Weighted clusters for the spin-1/2 Heisenberg model in a field on a bond-depleted simple cubic lattice, J = (1, 1, 1, 1), h = 1.5

Spins 1/2 sit on an infinite simple cubic lattice with 2/9 of its bonds removed. Its 3D cell has three sites (A1, A2, B), and A1(1,0,0) is A1 shifted by (1,0,0) cells. Each cell's seven bonds form four symmetry classes:
class 1, J₁ = 1: A1–A1(1,0,0), A2–A2(1,0,0) (making chains)
class 2, J₂ = 1: A1–B(0,1,0), A2–B (making three-site paths)
class 3, J₃ = 1: A1–A2(0,0,1) (making dimers)
class 4, J₄ = 1: A1–B, A2–B(0,1,0) (making three-site paths)
H = Σ J Sᵢ·Sⱼ − h Σ Sᶻᵢ counts each bond once, with h = 1.5 and ħ = 1. Bound the ground-state energy per site, e.

Bounds are rounded outwards (lower ones down, upper ones up), and the levels in the term-by-term sum down. Unless stated otherwise, gaps and percentages come from the printed numbers.

Let c₁, c₂, c₃, c₄ be the means of ⟨S·S⟩ over each class and m(A), m(B) those of ⟨Sᶻ⟩ over each letter's sites. Then e = (2/3)c₁ + (2/3)c₂ + (1/3)c₃ + (2/3)c₄ − m(A) − 0.5 m(B). Let each bond take the field 0.3 |J| from an A site and 0.375 |J| from a B site. One bond splits by its total Sᶻ, with levels −0.75, 0.25, −0.05, 0.55 in classes 1 and 3; −0.25 ± √(0.5² + 0.0375²), −0.0875, 0.5875 in classes 2 and 4. Term by term, e ≥ −0.75 − (4/3) × 0.7515 = −1.7520.

Any state bounds e from above. These repeat a unit along the given cell vectors, perhaps with commuting or disjoint gates on top, so that interval arithmetic can evaluate them on the infinite lattice.
optimized unit | repeated by | e ≤
six unentangled spins | (2,0,0) (1,0,−1) (0,1,0) | −0.7071
six spins with 14 commuting gates exp(−iθSᶻSᶻ), one a bond, in local axes | (2,0,0) (1,0,−1) (0,1,0) | −0.8160
one 12-site cluster | (2,0,0) (1,0,−1) (0,2,0) | −0.7770
one 12-site cluster joined by three 4-site gates | (2,0,0) (1,0,−1) (0,2,0) | −0.8156

For Anderson's cluster bound, spread one cell's total couplings, 2 for c₁, 2 for c₂, 1 for c₃, 2 for c₄, −3 for m(A) and −1.5 for m(B), over the matching terms in a cluster, to make an operator W. Averaged over its symmetry copies, ⟨W⟩ = 3e in the ground state, so e ≥ λ/3 for its lowest eigenvalue λ. The weights can be tuned, and other terms added with weights that cancel over equivalent places, since neither changes that average. These are five of 38 clusters tried with tuned weights, each the best trade-off of bound and simplicity in its size range, except IV, picked as a weaker contrast:
I, A1 with its five neighbours and two further sites: A1, A2(0,0,1), B, B(0,1,0), A2, A1(1,0,0), A1(−1,0,0), A1(0,−1,0)
II, a class-2 bond with its seven neighbours and one further site: A1, B(0,1,0), A2, B, A1(0,1,0), A2(0,0,1), A2(0,1,0), A1(1,0,0), A1(−1,0,0), A1(0,−1,0)
III, a square with eight of its ten neighbours: A1, B, A2, B(0,1,0), A1(0,−1,0), A2(0,1,0), A1(0,0,−1), A2(0,0,1), A1(1,0,0), A1(−1,0,0), A2(1,0,0), A2(−1,0,0)
IV, a square with four of its twelve neighbours and four further sites: A1, A1(1,0,0), A2(1,0,1), A2(0,0,1), B, B(1,0,0), B(0,1,1), B(1,1,1), A1(0,−1,0), A1(1,−1,0), A2(0,1,1), A2(1,1,1)
V, a square with its ten neighbours: A1, B, A2, B(0,1,0), A1(0,−1,0), A2(0,1,0), A1(0,0,−1), A2(0,0,1), A1(0,1,0), A2(0,−1,0), A1(1,0,0), A1(−1,0,0), A2(1,0,0), A2(−1,0,0)

The table has certified lower bounds on e, with the number of free weights in brackets. The gap is from a row's best bound to the best trial state's energy, relative to that energy's magnitude, 0.8160.
cluster | sites | bonds by class | equal weights | tuned weights | added pair terms | added three-site terms | gap | seconds
I | 8 | 2+3+1+2 | −1.1638 | −0.9238 (8) | −0.9218 (14) | −0.9211 (23) | 13% | 1
II | 10 | 2+4+1+3 | −1.0970 | −0.9092 (12) | −0.9011 (34) | −0.8981 (92) | 10% | 9
III | 12 | 4+4+2+2 | −1.1714 | −0.9030 (4) | −0.8965 (8) | −0.8957 (13) | 9.8% | 5
IV | 12 | 4+4+2+4 | −1.0275 | −1.0239 (2) | −1.0234 (4) | −1.0226 (8) | 25% | 3
V | 14 | 4+4+2+4 | −1.0905 | −0.8898 (6) | −0.8801 (18) | not run | 7.9% | 15
On V, tuned weights close 73% of the gap from −1.0905 and added pair terms 3.5%. The 10 sites of II beat the 12 of IV by 0.1245.

Number the sites of V from 1 to 14. Each row's terms share its weight evenly.
for | terms | equal weight | mean in a ground state of that W | tuned weight
c₁ | 1–11, 1–12, 3–13, 3–14 | 2 | −0.385 | 2
c₂ | 1–4, 2–3 | 1 | −0.229 | 1.56
c₂ | 2–5, 4–6 | 1 | −0.310 | 0.44
c₃ | 1–8, 3–7 | 1 | −0.385 | 1
c₄ | 1–2, 3–4 | 1 | −0.229 | 1.56
c₄ | 2–10, 4–9 | 1 | −0.310 | 0.44
m(A) | 1, 3 | −0.5 | −0.305 | −2.07
m(A) | 5, 6 | −0.5 | 0.100 | −0.15
m(A) | 7, 8 | −0.5 | 0.439 | −0.21
m(A) | 9, 10 | −0.5 | 0.100 | −0.15
m(A) | 11, 12, 13, 14 | −1 | 0.439 | −0.42
m(B) | 2, 4 | −1.5 | 0.287 | −1.5
Equal weights let m(A) be −0.305 on site 1 but 0.439 on the equivalent site 11. Tuning gives these two terms the weights −1.0 and −0.11, and both means become 0.097 in a mixture of the tuned W's lowest states. For total Sᶻ = 0, 1, 2, 3, 4, W's lowest levels are −2.6442, −2.6691, −2.6695, −2.6436, −2.5848, and no other sector goes below the least of them. With these rounded weights, interval Cholesky factorization proves W ≥ −2.6696, so e ≥ −0.8899. The table's −0.8898 comes from a separate certificate, with the weights tuned to seven decimals.

That optimum still tells apart operators that the lattice makes equivalent. Added terms equalize the sets (a) and (b) in turn, each the best of up to four tried, using four of the twelve further free weights.
set | added terms | mean just before its turn | weight
(a) | SˣSˣ + SʸSʸ on 1–3 | 0.160 | −0.631
(a) | SˣSˣ + SʸSʸ on 5–10, 6–9 | 0.251 | 0.25
(a) | SˣSˣ + SʸSʸ on 11–13, 12–14 | 0.230 | 0.381
(b) | Sᶻ₁Sᶻ₃ | 0.017 | −0.287
(b) | Sᶻ₅Sᶻ₁₀, Sᶻ₆Sᶻ₉ | 0.064 | 0.113
(b) | Sᶻ₁₁Sᶻ₁₃, Sᶻ₁₂Sᶻ₁₄ | 0.044 | 0.174
The twelve earlier weights are now 2, 1.498, 0.502, 1, 1.498, 0.502, −2.047, −0.167, −0.216, −0.167, −0.403, −1.5. With this rounding, W ≥ −2.6412, so e ≥ −0.8804, a gain of 0.0095. With unrounded weights, the two steps bring 76% and 24% of the gain. The table's −0.8801 comes from a separate certificate, with all 18 free weights tuned to seven decimals.

The best lower bound is the table's entry for V with added pair terms, whose certificate isn't printed. So −0.8801 ≤ e ≤ −0.8160, which is 0.1089 to 0.1730 below the unentangled state's −0.7071. Diagonalizing 12 sites with periods (2,1,0) (1,0,1) (1,−1,−1) gives an uncertified −0.8686.
uncertified mean | optimum of cluster V | best trial state | difference × coefficient in e
c₁ | −0.3159 | −0.2773 | 0.0257
c₂ | −0.2860 | −0.2576 | 0.0189
c₃ | −0.3154 | −0.2773 | 0.0127
c₄ | −0.2859 | −0.2576 | 0.0189
m(A) | 0.0990 | 0.1027 | −0.0037
m(B) | 0.1682 | 0.1851 | −0.0085
The last column adds up to 0.0640, which differs from cluster V's gap of 0.0641 owing to rounding.

Retuning cluster III, without added terms, at other values of h gives these bounds, beside some of its uncertified means:
h | e ≥ | m(A) | m(B)
0 | −0.8173 | 0.00 | 0.00
0.5 | −0.8262 | 0.03 | 0.04
1 | −0.8543 | 0.07 | 0.10
2 | −0.9751 | 0.14 | 0.23
2.5 | −1.0694 | 0.17 | 0.29
3.5 | −1.3293 | 0.27 | 0.38
Used as a trial state at another h, the original ground state has energy e + (−(2/3)m(A) − (1/3)m(B))(h − 1.5), which can't be below that row's bound. Since e ≤ −0.8160, h = 2.5 gives (2/3)m(A) + (1/3)m(B) ≤ (−1.0694 + 0.8160)/(−1) ≤ 0.254 and h = 0 gives (2/3)m(A) + (1/3)m(B) ≥ (−0.8173 + 0.8160)/1.5 ≥ −0.001.